Spin conditions in density-matrix bounds: H₂PCH⁺ with C–P at 2.3 Å, (7e, 7o)

The model geometry is planar Cs, with these bond lengths in Å: C–P 1.61; C–H1 1.08; P–H2 1.40; P–H3 1.41. Angles: H2–P–C 119°, H3–P–C 122°, H1–C–P 159°. Dihedral: H2–P–C–H1 180°. From there C–P is set to 2.3 Å, the pieces moving rigidly. H is the Coulomb Hamiltonian of 7 electrons in the 7 natural orbitals of a ²A′ CASSCF/cc-pVDZ solution, with 8 inner orbitals (7 a′, 1 a″) kept full. This finite model is defined by its integrals in double precision, and its lower bounds say nothing about the continuum.

Orbitals (Cs labels; main atomic weights):
1 (a′): σ(P–H2); H2 1s 40%, P 3p 33%
2 (a′): σ(C–P); P 3p 39%, C 2p 30%, C 2s 16%
3 (a″): π(C–P); P 3p 60%, C 2p 40%
4 (a′): on C; C 2p 84%, C 2s 11%
5 (a″): π*(C–P); C 2p 60%, P 3p 40%
6 (a′): σ*(C–P); C 2p 37%, P 3p 23%, C 2s 15%
7 (a′): σ*(P–H2); H2 1s 49%, P 3p 35%

The determinant Φ with occupations |2221000⟩ and unpaired spins up lies at −379.7594 hartree. E is H's lowest doublet eigenvalue, in millihartree (mEh) from there, and −E will be called the correlation energy. How much does each way of imposing the spin tighten the lower bound, and can the bounds order the doublet and the quartet of this H?

Energy bounds are rounded outwards (lower ones down, upper ones up). The gaps and percentages that follow come from the printed numbers.

⟨H⟩ is linear in the one- and two-electron density matrices (the moments), so its minimum under conditions that every state obeys is a lower bound, here certified in interval arithmetic. The minimizing moments are called the optimum. With annihilators a, occupations n = a†a and their total N, ⟨B†B⟩ ≥ 0 for any linear combination B of monomials aa (D), a†a† (Q) or a†a (G). For aaa (T1) or a†aa (T2), the three-electron terms cancel in ⟨B†B + BB†⟩ ≥ 0. T2′ is ⟨B†B + CC†⟩ ≥ 0, where C is of type a†aa and B adds single annihilators to it.

Full CI (404 ²A′ functions) gives a state Ψ with the leading weights |2221000⟩ 0.669, |2201200⟩ 0.130, |2211100⟩ 0.093, |2111110⟩ 0.037, |2021020⟩ 0.018, |2001220⟩ 0.0082 and occupations 1.977, 1.877, 1.557, 0.997, 0.438, 0.133, 0.021. Ψ proves E ≤ −153.801 and is numerically exact, so a lower bound's gap to that is its own slack. The lowest quartet (⁴A′, led by |2211100⟩ 0.891, |2011120⟩ 0.030) is at most −127.478 and the lowest sextet (⁶A′, led by |2111110⟩ 0.983, |0111112⟩ 0.0064) is at most 26.9.

With only ⟨X(N − 7)⟩ = 0, for X = 1 or a†a, every spin is admitted. ⟨X(S_z − 1/2)⟩ = 0 admits every S ≥ 1/2. ⟨S²⟩ = 3/4 can also be put on spin-averaged moments. One can also fix ⟨S²⟩ together with any S_z of the doublet. In the top component, S_z = 1/2, which is Ψ's and has 4 ↑ and 3 ↓ electrons, ⟨S₋S₊⟩ = 3/4 − 1/2×3/2 = 0, so ⟨XS₊⟩ = 0 as well.

Lower bounds on E, with gaps over the correlation energy (– was not run):
imposed | moments | DQG | DQG+T1 | DQG+T1+T2′ | seconds | ⟨S²⟩ at DQG
no spin | 365 | −174.3 (13%) | −164.67 (7.1%) | −156.63 (1.8%) | 0.09/0.2/1.5 | 0.74
S², averaged | 365 | −174.3 (13%) | −163.97 (6.6%) | −156.61 (1.8%) | 0.09/0.2/1.3 | 0.75
S_z = 1/2 alone | 923 | −168.28 (9.4%) | −159.52 (3.7%) | – | 0.6/1.0 | 0.97
S², S_z = 1/2, S₊ | 923 | −166.79 (8.4%) | −158.99 (3.4%) | −155.062 (0.82%) | 0.6/1.2/7.0 | 0.75

The top component closes 37% of the averaged DQG gap.

With S_z = 1/2 alone, the DQG optimum breaks ⟨XS₊⟩ = 0 for X = a†₄↓a₄↑.
term of XS₊ | Ψ | that optimum
a†₁↑a†₄↓a₄↑a₁↓ | −0.001 | −0.002
a†₂↑a†₄↓a₄↑a₂↓ | −0.002 | −0.009
a†₃↑a†₄↓a₄↑a₃↓ | −0.037 | 0.002
n₄↓ − n₄↑n₄↓ | 0.072 | 0.115
a†₄↓a†₅↑a₅↓a₄↑ | −0.028 | −0.008
a†₄↓a†₆↑a₆↓a₄↑ | −0.004 | 0.009
a†₄↓a†₇↑a₇↓a₄↑ | 0.000 | −0.001
sum | 0.000 | 0.106

Even in the top component, the DQG optimum violates T1, for example on orbitals 2 [σ(C–P)], 4 [on C] and 5 [π*(C–P)]. Take B₁ = a₅↓a₄↓a₂↑ and B₂ = a₅↓a₄↓a₄↑ (braces are anticommutators).
rounded mean of | Ψ | DQG
{B₁†, B₁} = n₂↑n₄↓n₅↓ + (1−n₂↑)(1−n₄↓)(1−n₅↓) = 1 − n₂↑ − n₄↓ − n₅↓ + n₂↑n₄↓ + n₂↑n₅↓ + n₄↓n₅↓ | 0.033 | 0.033
{B₂†, B₂} = n₄↑n₄↓n₅↓ + (1−n₄↑)(1−n₄↓)(1−n₅↓) | 0.005 | 0.001
{B₁†, B₂} = [n₄↓n₅↓ − (1−n₄↓)(1−n₅↓)]a†₂↑a₄↑ = −(1 − n₄↓ − n₅↓)a†₂↑a₄↑ | 0.011 | 0.014
In the last column the cross term's size exceeds the Cauchy–Schwarz limit √(0.033×0.001) = 0.006. For B = B₁ − 2B₂, ⟨B†B + BB†⟩ = 0.033 + 4×0.001 − 4×0.014 = −0.019, against 0.009 in Ψ. Alone, this 2×2 block gives E ≥ −166.74, closing 0.4% of the gap.

There too, the DQG optimum violates T2, for example on orbitals 1 [σ(P–H2)] and 2 [σ(C–P)]. For B = a†₁↓a₂↓a₁↑, {B†, B} = n₁↑(1−n₁↓)n₂↓ + (1−n₁↑)n₁↓(1−n₂↓) = n₁↓ − n₁↑n₁↓ + n₁↑n₂↓ − n₁↓n₂↓ has the mean 0.002 in Ψ, but −0.003 in that optimum. Alone, this inequality gives E ≥ −166.77, closing 0.2% of the gap.

With averaged moments, the DQG optimum violates T1, for example on orbitals 4 [on C] and 5 [π*(C–P)]. For B = a₅↑a₄↓a₄↑, {B†, B} = n₄↑n₄↓n₅↑ + (1−n₄↑)(1−n₄↓)(1−n₅↑) = 1 − n₄↑ − n₄↓ − n₅↑ + n₄↑n₄↓ + n₄↑n₅↑ + n₄↓n₅↑ has the mean 0.007 in the averaged Ψ, but −0.011 in that optimum.

The quartet is bounded with averaged moments and ⟨S²⟩ = 15/4. With the top component's bounds and the two trial energies, that encloses its height above the doublet.
conditions | quartet ≥ | at least | at most
DQG | −146.65 | −146.65 − (−153.801) = 7.151 | −127.478 − (−166.79) = 39.312
DQG+T1 | −131.87 | −131.87 − (−153.801) = 21.931 | −127.478 − (−158.99) = 31.512
DQG+T1+T2′ | −128.657 | −128.657 − (−153.801) = 25.144 | −127.478 − (−155.062) = 27.584
DQG proves that the doublet is the lower of the two in these orbitals, and the last rung pins the splitting to a width of 2.440, or 9.3% of the trial energies' difference.